Ground-state bootstrap of two planar rotors with gear-like coupling

The angles φⱼ have period 2π, and nⱼ = −i ∂/∂φⱼ has no cut-off. H = n₁² + n₂² + V, with
  V = −3 cos(φ₁ + φ₂) − 2 cos 3φ₁.
Bound the ground energy E₀ on both sides.

Bounds are rounded outwards (lower ones down, upper ones up). Gaps and growth factors come from the printed numbers.

The ground state is invariant under (φ₁, φ₂) → (−φ₁, −φ₂). For an angle θ, write i[H, θ] = 2κm with [θ, m] = i, and V′ = i[m, V]. The stationarity of m sin tθ is the recursion 2κt⟨m cos tθ m⟩ = ⟨V′ sin tθ⟩ − ½κt³⟨cos tθ⟩. For instance, at t = 1:
  θ = 3φ₁: κ = 9, m = (1/3)n₁, V′ = sin(φ₁ + φ₂) + 2 sin 3φ₁
    ⟨m cos θ m⟩ = (2 − 9⟨cos 3φ₁⟩ + ⟨cos(2φ₁ − φ₂)⟩ − ⟨cos(4φ₁ + φ₂)⟩ − 2⟨cos 6φ₁⟩)/36
  θ = φ₁ + φ₂: κ = 2, m = 0.5n₁ + 0.5n₂, V′ = 3 sin(φ₁ + φ₂) + 3 sin 3φ₁
    ⟨m cos θ m⟩ = 0.375 − 0.25⟨cos(φ₁ + φ₂)⟩ + 0.375⟨cos(2φ₁ − φ₂)⟩ − 0.375⟨cos(2φ₁ + 2φ₂)⟩ − 0.375⟨cos(4φ₁ + φ₂)⟩

For a real periodic F, H is the local energy ε = (H exp F)/exp F plus a positive form in the operators ∂ⱼ − ∂ⱼF. Take
  F = 0.61 cos(φ₁ + φ₂) + 0.17 cos 3φ₁
  ∂₁F = −0.61 sin(φ₁ + φ₂) − 0.51 sin 3φ₁
  ∂₂F = −0.61 sin(φ₁ + φ₂)
  ε = −0.50215 − 1.78 cos(φ₁ + φ₂) − 0.47 cos 3φ₁ − 0.3111 cos(2φ₁ − φ₂) + 0.3721 cos(2φ₁ + 2φ₂) + 0.3111 cos(4φ₁ + φ₂) + 0.13005 cos 6φ₁
A sum of squares proves ε ≥ −2.45, so E₀ ≥ −2.45. With more harmonics,
  F = 0.94 cos(φ₁ + φ₂) + 0.16 cos 3φ₁ + 0.11 cos(2φ₁ − φ₂) − 0.05 cos(2φ₁ + 2φ₂) − 0.01 cos(4φ₁ + φ₂)
  ε = −1.0399 − 1.0184 cos(φ₁ + φ₂) − 0.4096 cos 3φ₁ + 0.0938 cos(2φ₁ − φ₂) − 0.0554 cos(φ₁ − 2φ₂) + 0.011 cos 3φ₂ + 0.4913 cos(2φ₁ + 2φ₂) + 0.2702 cos(4φ₁ + φ₂) + 0.1075 cos 6φ₁ + 0.1056 cos(5φ₁ − φ₂) + 0.03025 cos(4φ₁ − 2φ₂) − 0.188 cos(3φ₁ + 3φ₂) − 0.095 cos(5φ₁ + 2φ₂) − 0.0192 cos(7φ₁ + φ₂) + 0.01 cos(4φ₁ + 4φ₂) + 0.005 cos(6φ₁ + 3φ₂) + 0.00085 cos(8φ₁ + 2φ₂)
Now ε ≥ −1.99, so E₀ ≥ −1.99.

At level L, an operator O combines products of up to L of V's exponentials, and of up to L − 1 with one nⱼ. Every state has ⟨O†O⟩ ≥ 0, and the ground state is stationary and has ⟨O†[H, O]⟩ ≥ 0 too. The least and greatest ⟨H⟩ that they allow bound E₀, by exactly checked semidefinite duals. The gap is from the lower bound to the best trial energy, relative to the energy gained from V, −E₀ ≈ 1.67.

L | operators | lower, from ⟨O†O⟩ alone | lower | upper | gap | seconds
1 | 7 | −2.14 | −1.91 | none | 0.14 | 0.08
2 | 23 | −1.705 | −1.6733 | 1.57 | 0.0028 | 0.2
3 | 51 | −1.6740 | −1.6686822 | −0.68 | 5.4×10⁻⁶ | 1

Trial states give E₀ ≤ −1.27 (a product state) and E₀ ≤ −1.6686731 (all |nⱼ| ≤ 15). With constraints left out at level 2:

restriction | lower | distance from the best trial energy grows by
only multiples of one term's angle | −1.682 | ×2.9
⟨O†[H, O]⟩ ≥ 0 only at level 1, stationarity kept | −1.698 | ×6.3
no product of two exponentials | −1.713 | ×9.6
no new operator uses 3φ₁ | −1.768 | ×21
no new operator uses φ₁ + φ₂ | −1.83 | ×35

The constraints bound other means too. The last two columns are uncertified.

mean of | certified at level 2, with ⟨H⟩ ≤ the trial energy | an optimum of ⟨O†O⟩ ≥ 0 at level 1 | product state
cos(φ₁ + φ₂) | [0.699, 0.721] | 0.73 | 0.66
cos 3φ₁ | [0.231, 0.266] | 0.40 | 0.33
n₁² | [0.557, 0.635] | 0.51 | 0.89
n₁n₂ | [0.296, 0.331] | 0.17 | 0 within 10⁻⁴
n₂² | [0.350, 0.387] | 0.34 | 0.49

Second-order perturbation theory gives −2.472, which is provably too low. The harmonic approximation min V + ½Σω, with min V ≈ −5 and ω ≈ 2.24, 6.56, gives −0.6, which is provably too high.